Stability against breakup of charges (−2, +3, +3, −2, −2) of masses (10, 2, 1.5, 1, 1) in a plane

Five point charges move in a continuous plane, with H = Σ pᵢ²/2mᵢ + Σᵢ<ⱼ qᵢqⱼ/rᵢⱼ and ħ = 1. Particles 1 to 5 have charges −2, +3, +3, −2, −2 and masses 10, 2, 1.5, 1, 1. E is the bottom of the spectrum, at zero total momentum, with identical particles symmetric in space. Labels such as 12 name groups of particles. Is there a bound state, and by how much?

All bounds are rounded outwards (lower ones down, upper ones up). Percentages come from the printed numbers and, except the first trial function's, are rounded down.

By the HVZ theorem the continuum starts at the lowest breakup into two fragments. A trial energy proves binding only against lower bounds on those. A fragment with no attraction counts as 0, and a pair with attraction −g/r and ν = 1/mᵢ + 1/mⱼ has −2g²/ν. Triples are bounded below by a verified local energy (Barta) or by their pairs, and quadruples by a splitting into triples. Upper bounds come from Gaussians or from their own breakups. Rounded outwards:
12: g = 6, ν = 0.6, energy −120
13: g = 6, ν = 23/30, energy [−93.914, −93.913]
24, 25: g = 6, ν = 1.5, energy −48
34, 35: g = 6, ν = 5/3, energy −43.2
123: [−120.191, −120.000], not shown to be below its pair 12
124, 125: [−129.671, −129.007], at least 7.5% below its pair 12
134, 135: [−103.522, −103.072], at least 9.7% below its pair 13
234, 235: [−48.082, −48.000], not shown to be below its pair 24
245: [−64.978, −64.560], at least 34% below its pair 24
345: [−58.563, −58.274], at least 34% below its pair 34
1234, 1235: [−191.412, −163.200]
1245: [−133.563, −129.007]
1345: [−108.144, −103.072]
2345: [−112.876, −95.750]

The breakups, up to symmetry, are:
fragments | their charges | energy
345 + 12 | −1, +1 | [−178.563, −178.274]
124 + 35 | −1, +1 | [−172.871, −172.207]
1234 + 5 | +2, −2 | [−191.412, −163.200]
245 + 13 | −1, +1 | [−158.892, −158.473]
134 + 25 | −1, +1 | [−151.522, −151.072]
1245 + 3 | −3, +3 | [−133.563, −129.007]
123 + 45 | +4, −4 | [−120.191, −120.000]
1345 + 2 | −3, +3 | [−108.144, −103.072]
2345 + 1 | +2, −2 | [−112.876, −95.750]
234 + 15 | +4, −4 | [−48.082, −48.000]
145 + 23 | −6, +6 | 0
The threshold is in [−191.412, −178.274]. If the lowest breakup has oppositely charged fragments, their 1/r tail binds them. Here every breakup is of that type. So the system is bound whatever a trial function gives.

A first trial function is exp(−Σ aᵢⱼrᵢⱼ²), with a₁₂ = 160, a₁₃ = 0.95, a₂₄ = a₂₅ = 0.73, a₃₄ = a₃₅ = 12 and the rest zero. Its kinetic energy is Σaν ≈ (160 × 0.6 + 0.95 × 23/30 + 2 × 0.73 × 1.5 + 2 × 12 × 5/3) ≈ 138.9. Each ⟨1/r⟩ is √(2π/Ω), where Ω is the pair's resistance in a network of conductances aᵢⱼ: Ω₁₂ = 0.006228, Ω₁₃ = 0.4321, Ω₁₄ = Ω₁₅ = 0.4629, Ω₂₃ = 0.4309, Ω₂₄ = Ω₂₅ = 0.4615, Ω₃₄ = Ω₃₅ = 0.07997, Ω₄₅ = 0.1571. The potential energy is −6 × 31.76 − 6 × 3.813 + 8 × 3.684 + 9 × 3.819 − 12 × 3.690 − 12 × 8.864 + 4 × 6.324 ≈ −274.9. The total, about −136.0, is 29% short of −191.412.

Sums of such Gaussians, symmetrized and with every aᵢⱼ locally optimized as a random search adds terms, under a growing cap on their widths, give in ball arithmetic the upper bounds U. Margins are relative, and rounded down.
Gaussians | U | margin below −191.412 | below −178.274 (no proof) | seconds
1 | −143.9 | −24.9% | −19.3% | 0.03
4 | −175.3 | −8.42% | −1.67% | 0.1
12 | −187.2 | −2.21% | 5.00% | 0.8
35 | −192.424 | 0.528% | 7.93% | 2.1
100 | −193.737 | 1.21% | 8.67% | 5.1
300 | −193.980 | 1.34% | 8.81% | 27

U first passes −191.412 with 35 Gaussians. The system is bound, by at least 2.56. A separate splitting of H into triples gives E ≥ −260.89, so the binding energy is at most 82.7.

In the last trial state (⟨1/r⟩ is rounded so as to raise the energy, and ⟨r⟩ is uncertified):
pairs | qᵢqⱼ | ⟨1/r⟩ | ⟨r⟩ | ⟨r⟩ of the pair alone
12 | −6 | 33.313 | 0.0664 | 0.0500
13 | −6 | 16.258 | 0.137 | 0.0639
14, 15 | +4 | 9.7215 | 0.171 | –
23 | +9 | 9.5001 | 0.161 | –
24, 25 | −6 | 11.274 | 0.170 | 0.125
34, 35 | −6 | 12.275 | 0.160 | 0.139
45 | +4 | 7.2000 | 0.220 | –